When does a Dirac level dive? Critical couplings of the softened Coulomb field r/(r² + 1) in two dimensions

In the continuum in two dimensions (ħ = c = 1, unit mass), the radial Dirac equations are G′ + κG/r = (1 + E − V)F and F′ − κF/r = (1 − E + V)G. Here V = −ζf, with f = r/(r² + 1). For κ = −1/2, 1/2 and −3/2, bound the ζ at which the lowest level reaches the lower continuum, E = −1. Errors are relative to that ζ.

Bounds are rounded outwards (lower ones down, upper ones up). Errors come from the printed numbers.

At E = −1, eliminating F leaves the form ∫[(G′ + κG/r)²/(ζf) + (2 − ζf)G²] dr, which is positive until the level dives. Completing the square with any y(r) gives ζ ≥ inf L, where L = (2 + y′ − 2κy/r)/((1 + y²)f). Setting the form to zero for a trial G, with averages in G², gives ζ ≤ (1 + √(1 + PK))/P, with P = ⟨f⟩ and K = ⟨(G′/G + κ/r)²/f⟩. From a simple start, and with coefficients from convex optimization, each step adds the term that does best and can be rounded and proved in interval arithmetic, with near ties going to the shorter formula. A few of the others, picked by rank, are compared with it, using unrounded and uncertified optima. The tables give L at a few radii, the lower bound's error, and the time to round and prove it. Errors are measured from the middle of a validated node count's interval.

Take κ = −1/2.
1. With y = 0.2, L = (2 + 0.2/r)/(1.04f) ≥ 4.21, tightest at r ≈ 1.1.
2. Adding r e^(−2r) removes 79% of the error. That gain would be 81% as large with r/(0.25 + r²) and 27% with r/(1 + r). With y = 0.55 − 3.05r e^(−2r), y′ + y/r = 0.55/r + 6.1(r − 1)e^(−2r) and L ≥ 4.93, tightest at r ≈ 0.54 and 1.6.
3. Adding e^(−0.2r) removes 83% of the error. That gain would be 97% as large with r/√(25 + r²) and 43% with r/(0.2 + r). With y = 1.68 − 1.5r e^(−2r) − 1.669e^(−0.2r), y′ + y/r = 1.68/r + (3r − 3)e^(−2r) + 0.3338(r − 5)e^(−0.2r)/r and L ≥ 5.092, tightest at r ≈ 0.75 and 1.9.
4. Adding r/(0.25 + r²) removes 56% of the error. That gain would be 18% as large with e^(−5r) and 1.3% with r/√(4 + r²). With y = 1.8 − 0.9r e^(−2r) − 1.788e^(−0.2r) − 0.1317r/(0.25 + r²), y′ + y/r = 1.8/r + 1.8(r − 1)e^(−2r) + 0.3576(r − 5)e^(−0.2r)/r − 1.0536/(1 + 4r²)² and L ≥ 5.11, tightest at r ≈ 0.88 and 1.8.
A node count gives 5.1242 < ζ < 5.1243.
step | L(0.3) | L(0.77) | L(1.3) | L(2) | L(3) | error | time
1 | 9.32 | 4.49 | 4.29 | 5.05 | 6.62 | 18% | 10 ms
2 | 5.40 | 4.98 | 4.97 | 5.01 | 5.77 | 3.8% | 90 ms
3 | 5.427 | 5.093 | 5.119 | 5.093 | 5.218 | 0.63% | 0.1 s
4 | 5.200 | 5.114 | 5.116 | 5.113 | 5.187 | 0.28% | 0.3 s
G = √r e^(−0.62r) has P ≈ 0.396439 and K = ⟨0.62²/f⟩ = 1.096656, so ζ ≤ 5.55 (8.3%). G = √r e^(−0.22r²) has P ≈ 0.428365 and K = ⟨(0.44r)²/f⟩ = 0.194√11 √π ≈ 1.14044, so ζ ≤ 5.183 (1.1%).

Take κ = 1/2.
1. With y = −0.2, L = (2 + 0.2/r)/(1.04f) ≥ 4.21, tightest at r ≈ 1.1.
2. Adding 1/√r removes 92% of the error. That gain would be 99% as large with 1/(0.2 + r). With y = 1.74 − 2.27/√r, y′ − y/r = −1.74/r + 3.405/r^(3/2) and L ≥ 5.71, tightest at r ≈ 0.92 and 2.1.
3. Adding r/(0.25 + r²) removes 77% of the error. That gain would be 83% as large with e^(−5r). With y = 2.37 − 4.25/√r + 1.602r/(0.25 + r²), y′ − y/r = −2.37/r + 6.375/r^(3/2) − 51.264r²/(1 + 4r²)² and L ≥ 5.815, tightest at r ≈ 0.67 and 1.8.
A node count gives 5.84674 < ζ < 5.84675.
step | L(0.4) | L(0.93) | L(1.5) | L(2.3) | L(4) | error | time
1 | 6.97 | 4.27 | 4.44 | 5.49 | 8.38 | 28% | 10 ms
2 | 7.29 | 5.72 | 5.76 | 5.73 | 6.19 | 2.3% | 0.1 s
3 | 6.029 | 5.824 | 5.817 | 5.824 | 6.065 | 0.54% | 0.2 s
G = r^(3/2) e^(−0.87r) has P ≈ 0.374740 and K = ⟨(2/r − 0.87)²/f⟩ = 2.77501, so ζ ≤ 6.48 (11%). G = r^(7/2) e^(−2.2r) has P ≈ 0.419868 and K = ⟨(4/r − 2.2)²/f⟩ = 35134/13125 ≈ 2.67688, so ζ ≤ 5.8528 (0.10%).

Take κ = −3/2.
1. With y = 0.4, L = (2 + 1.2/r)/(1.16f) ≥ 5.2, tightest at r ≈ 1.4.
2. Adding r e^(−2r) removes 79% of the error. That gain would be 97% as large with r/(0.25 + r²). With y = 0.64 − 3.1r e^(−2r), y′ + 3y/r = 1.92/r + 6.2(r − 2)e^(−2r) and L ≥ 5.77, tightest at r ≈ 1.8.
3. Adding e^(−0.2r) removes 93% of the error. That gain would be 96% as large with r/√(25 + r²). With y = 1.9 − 0.92r e^(−2r) − 1.8987e^(−0.2r), y′ + 3y/r = 5.7/r + 1.84(r − 2)e^(−2r) + 0.37974(r − 15)e^(−0.2r)/r and L ≥ 5.907, tightest at r ≈ 0.93 and 2.1.
A node count gives 5.9173 < ζ < 5.9174.
step | L(0.5) | L(1) | L(1.6) | L(2.3) | L(4) | error | time
1 | 9.48 | 5.52 | 5.27 | 5.95 | 8.43 | 12% | 9 ms
2 | 6.02 | 5.88 | 5.79 | 5.90 | 7.52 | 2.5% | 80 ms
3 | 6.049 | 5.908 | 5.913 | 5.909 | 6.003 | 0.17% | 0.1 s
G = r^(3/2) e^(−1.1r) has P ≈ 0.411055 and K = ⟨1.1²/f⟩ = 4631/1500 ≈ 3.08733, so ζ ≤ 6.10 (3.1%). G = r^(5/2) e^(−1.8r) has P ≈ 0.430370 and K = ⟨(1/r − 1.8)²/f⟩ = 3.2976, so ζ ≤ 5.938 (0.35%).

The local and trial bounds alone prove that κ = −1/2 dives before κ = 1/2, and prove that κ = 1/2 dives before κ = −3/2.